Lehmann's and Ritz's bounds from two functions for a linear rotor in an axial field

(a) A linear rotor has H = L² + V with V = −(1/4) cos²θ + (1/2) cos³θ, in units of its rotational constant. E₀ < E₁ < … are its levels among functions of θ alone. Enclose E₀ and E₁ with 2 × 2 matrices.
(b) As in (a), with V = −cos²θ + (1/2) cos³θ.

Bounds, including those on roots, are rounded outwards (lower ones down, upper ones up). Percentage gaps come from the rounded numbers as printed.

(a) Here ∇²ψ = ψ″ + ψ′ cot θ, with weight sin θ. With c = cos θ ∈ [−1, 1], V = c³/2 − c²/4.

Without V, level n is n(n + 1). Since
  V + 3/4 = c³/2 − c²/4 + 3/4 = (c + 1)[(1/2)(c − 3/4)² + 15/32] ≥ 0
min–max gives E₂ ≥ 6 − 3/4 = 21/4.

Put K = H − 21/4, and take χ₁ = 1 and χ₂ = c. Then Kχ₁ = c³/2 − c²/4 − 21/4 and Kχ₂ = c⁴/2 − c³/4 − 13c/4. Averaging over the normalized measure, ⟨cⁿ⁺²⟩/⟨cⁿ⟩ = (n + 1)/(n + 3) and odd moments vanish, so ⟨c²⟩ = 1/3, ⟨c⁴⟩ = 1/5, ⟨c⁶⟩ = 1/7 and ⟨c⁸⟩ = 1/9. Then
  A₁₁ = (χ₁, Kχ₁) = ⟨c³/2 − c²/4 − 21/4⟩ = −1/12 − 21/4 = −16/3
  A₁₂ = (χ₁, Kχ₂) = ⟨c⁴/2 − c³/4 − 13c/4⟩ = 1/10
  A₂₂ = (χ₂, Kχ₂) = ⟨c⁵/2 − c⁴/4 − 13c²/4⟩ = −1/20 − 13/12 = −17/15
  B₁₁ = (Kχ₁, Kχ₁) = ⟨c⁶/4 − c⁵/4 + c⁴/16 − 21c³/4 + 21c²/8 + 441/16⟩ = 1/28 + 1/80 + 7/8 + 441/16 = 997/35
  B₁₂ = (Kχ₁, Kχ₂) = ⟨c⁷/4 − c⁶/4 + c⁵/16 − 17c⁴/4 + 17c³/8 + 273c/16⟩ = −1/28 − 17/20 = −31/35
  B₂₂ = (Kχ₂, Kχ₂) = ⟨c⁸/4 − c⁷/4 + c⁶/16 − 13c⁵/4 + 13c⁴/8 + 169c²/16⟩ = 1/36 + 1/112 + 13/40 + 169/48 = 1223/315
and the overlaps are S = [[1, 0], [0, 1/3]]. A is negative definite, with determinant 5431/900.

Write E = 21/4 − s. Ritz's det(A + sS) = 0 is 300s² − 2620s + 5431 = 0, with roots of at least 5.34872 and 3.3846. Lehmann's det(B + sA) = 0 is 798357s² − 6987232s + 14528184 = 0, with roots of at most 5.35163 and 3.40039. The latter is Ritz's method for 1/K on the vectors Kχ, and gives lower bounds on E₀ and E₁, since K has no third negative level.

So −0.10163 ≤ E₀ ≤ −0.09872 and 1.84961 ≤ E₁ ≤ 1.86540, gaps of 0.15% and 0.81% of the numerical spacing. The uncertified numerical values are −0.100806 and 1.853271.

(b) With c = cos θ ∈ [−1, 1], V = c³/2 − c².

Without V, level n is n(n + 1). Since
  V + 3/2 = c³/2 − c² + 3/2 = (c + 1)[(3/8)(c − 2)² + c²/8] ≥ 0
min–max gives E₂ ≥ 6 − 3/2 = 9/2.

Put K = H − 9/2, and take χ₁ = 1 and χ₂ = c. Then Kχ₁ = c³/2 − c² − 9/2 and Kχ₂ = c⁴/2 − c³ − 5c/2. Averaging over the normalized measure, ⟨cⁿ⁺²⟩/⟨cⁿ⟩ = (n + 1)/(n + 3) and odd moments vanish, so ⟨c²⟩ = 1/3, ⟨c⁴⟩ = 1/5, ⟨c⁶⟩ = 1/7 and ⟨c⁸⟩ = 1/9. Then
  A₁₁ = (χ₁, Kχ₁) = ⟨c³/2 − c² − 9/2⟩ = −1/3 − 9/2 = −29/6
  A₁₂ = (χ₁, Kχ₂) = ⟨c⁴/2 − c³ − 5c/2⟩ = 1/10
  A₂₂ = (χ₂, Kχ₂) = ⟨c⁵/2 − c⁴ − 5c²/2⟩ = −1/5 − 5/6 = −31/30
  B₁₁ = (Kχ₁, Kχ₁) = ⟨c⁶/4 − c⁵ + c⁴ − 9c³/2 + 9c² + 81/4⟩ = 1/28 + 1/5 + 3 + 81/4 = 822/35
  B₁₂ = (Kχ₁, Kχ₂) = ⟨c⁷/4 − c⁶ + c⁵ − 7c⁴/2 + 7c³ + 45c/4⟩ = −1/7 − 7/10 = −59/70
  B₂₂ = (Kχ₂, Kχ₂) = ⟨c⁸/4 − c⁷ + c⁶ − 5c⁵/2 + 5c⁴ + 25c²/4⟩ = 1/36 + 1/7 + 1 + 25/12 = 205/63
and the overlaps are S = [[1, 0], [0, 1/3]]. A is negative definite, with determinant 2243/450.

Write E = 9/2 − s. Ritz's det(A + sS) = 0 is 150s² − 1190s + 2243 = 0, with roots of at least 4.8504 and 3.0828. Lehmann's det(B + sA) = 0 is 659442s² − 5269180s + 10016613 = 0, with roots of at most 4.8738 and 3.1166.

So −0.3738 ≤ E₀ ≤ −0.3504 and 1.3834 ≤ E₁ ≤ 1.4172, gaps of 1.3% and 1.9% of the numerical spacing. The uncertified numerical values are −0.36900 and 1.40116.